Lowest level of a bridge between two quantum wells with 250 meV barriers

In this cross-section the outer rectangles reach to infinity. The inner columns are 5, 4 and 5 nm wide, and the inner row is 5 nm high.

  1   [2]   3   [4]   5
  6   [7]  [8]  [9]  10
 11  [12]  13  [14]  15

Brackets mark the well material, with V = 0 and effective mass m = 0.045. Elsewhere V = 250 meV and m = 0.08. Bound the lowest level E of −∇·c∇ + V in the plane, where c = (38.1/m) meV·nm², and its binding energy below the continuum of the quantum wells. Then bound the probabilities of some well-occupied rectangles.

Bounds, including those on the binding energy and probabilities, are rounded outwards (lower ones down, upper ones up). Gaps, binding energies and the probabilities' ranges come from the printed bounds.

In meV and nm, c = 846.7 in the well and 476.3 outside. Motion along any one column or row costs at least that line's one-dimensional lowest level ε.

line | well widths | ε ≥
column 1, 6, 11 | no well | 250
column 2, 7, 12 | unbounded | 0
column 3, 8, 13 | 5 nm | 86.6
column 4, 9, 14 | unbounded | 0
column 5, 10, 15 | no well | 250
row 1, 2, 3, 4, 5 | 5 nm and 5 nm | 81.6
row 6, 7, 8, 9, 10 | 14 nm | 23.4
row 11, 12, 13, 14, 15 | 5 nm and 5 nm | 81.6

The outermost lines put the continuum's edge between 81.613 and 81.614. With ε as the potential along the other axis, and the smaller c throughout, the adiabatic bound is E ≥ 46.9 by columns and 58.6 by rows. Hard walls around a 5 nm strip give E ≤ 846.7×π²/25 ≤ 334.3, too high to show binding.

Hersch's method gives each shared border its own number p, and adds p∫ψ² over that border to the energy on one side and −p∫ψ² on the other, which changes nothing in total. Each rectangle then separates into intervals with these Robin coefficients at their ends (c∂ψ/∂n + pψ = 0), and E is at least the lowest rectangle's level. The table gives each interval's two coefficients and its ground state, with rounded constants and coordinates measured within the rectangle, and adds up the exact levels, each rounded down.

rectangle | x ends: ground state | y ends: ground state | level ≥
1 | (open, −290): exp(0.609x) | (−35, open): exp(−0.0735y) | 250 − 176.6 − 2.6 = 70.8
2 | (290, 190): cos(0.299x − 0.85) | (−95, open): exp(−0.112y) | 75.8 − 10.7 = 65.1
3 | (−190, −190): cosh(0.515x − 1.0) | (−165, open): exp(−0.346y) | 250 − 126.5 − 57.2 = 66.3
4 | (190, 290): cos(0.299x − 0.64) | (−95, open): exp(−0.112y) | 75.8 − 10.7 = 65.1
5 | (−290, open): exp(−0.609x) | (−35, open): exp(−0.0735y) | 250 − 176.6 − 2.6 = 70.8
6 | (open, −305): exp(0.640x) | (35, 35): cos(0.166y − 0.42) | 250 − 195.4 + 13.1 = 67.7
7 | (305, −20): sin(0.192x + 0.49) | (95, 95): cos(0.202y − 0.51) | 31.1 + 34.6 = 65.7
8 | (20, 20): cos(0.108x − 0.22) | (165, 165): cos(0.258y − 0.65) | 9.8 + 56.5 = 66.3
9 | (−20, 305): sin(0.192(5−x) + 0.49) | (95, 95): cos(0.202y − 0.51) | 31.1 + 34.6 = 65.7
10 | (−305, open): exp(−0.640x) | (35, 35): cos(0.166y − 0.42) | 250 − 195.4 + 13.1 = 67.7
11 | (open, −290): exp(0.609x) | (open, −35): exp(0.0735y) | 250 − 176.6 − 2.6 = 70.8
12 | (290, 190): cos(0.299x − 0.85) | (open, −95): exp(0.112y) | 75.8 − 10.7 = 65.1
13 | (−190, −190): cosh(0.515x − 1.0) | (open, −165): exp(0.346y) | 250 − 126.5 − 57.2 = 66.3
14 | (190, 290): cos(0.299x − 0.64) | (open, −95): exp(0.112y) | 75.8 − 10.7 = 65.1
15 | (−290, open): exp(−0.609x) | (open, −35): exp(0.0735y) | 250 − 176.6 − 2.6 = 70.8

Hence E ≥ 65.1, set by rectangles 2, 4, 12 and 14. Subdividing tightens this. Each row below uses the optimal p on its grid for the lower bound, and Rayleigh–Ritz with piecewise biquadratic functions for the upper one. Those end in exponential tails.

parts per inner side | per open side | numbers p | lower | upper | gap/binding | time
1 | 1 | 22 | 65.89 | 71.93 | 45% | 8 ms
2 | 2 | 104 | 67.69 | 68.54 | 6.4% | 20 ms
4 | 4 | 448 | 68.09 | 68.29 | 1.5% | 50 ms
8 | 8 | 1856 | 68.215 | 68.264 | 0.37% | 0.2 s
16 | 17 | 8068 | 68.249 | 68.262 | 0.097% | 1.0 s

It binds by 13.351 to 13.365 meV (the table divides by the first), where the adiabatic bound allows 23.1 and the certificate 16.6.

Add a potential ±v where the ground state has probability P. As a trial state it gives E(±v) ≤ E ± vP, so with E ≤ 68.262, Hersch's lower bounds on E(+v) and E(−v) confine P.

place | v | E(+v) ≥ | E(−v) ≥ | proved range of P | best trial state
8 | 5 | 68.992 | 67.405 | 14.6% to 17.2% | 15.8%
7 | 5 | 68.936 | 67.438 | 13.4% to 16.5% | 15.0%
2 | 2 | 68.412 | 68.004 | 7.5% to 12.9% | 10.2%
3 | 5 | 68.421 | 68.002 | 3.1% to 5.2% | 4.2%
the barrier | 5 | 68.883 | 67.536 | 12.4% to 14.6% | 13.5%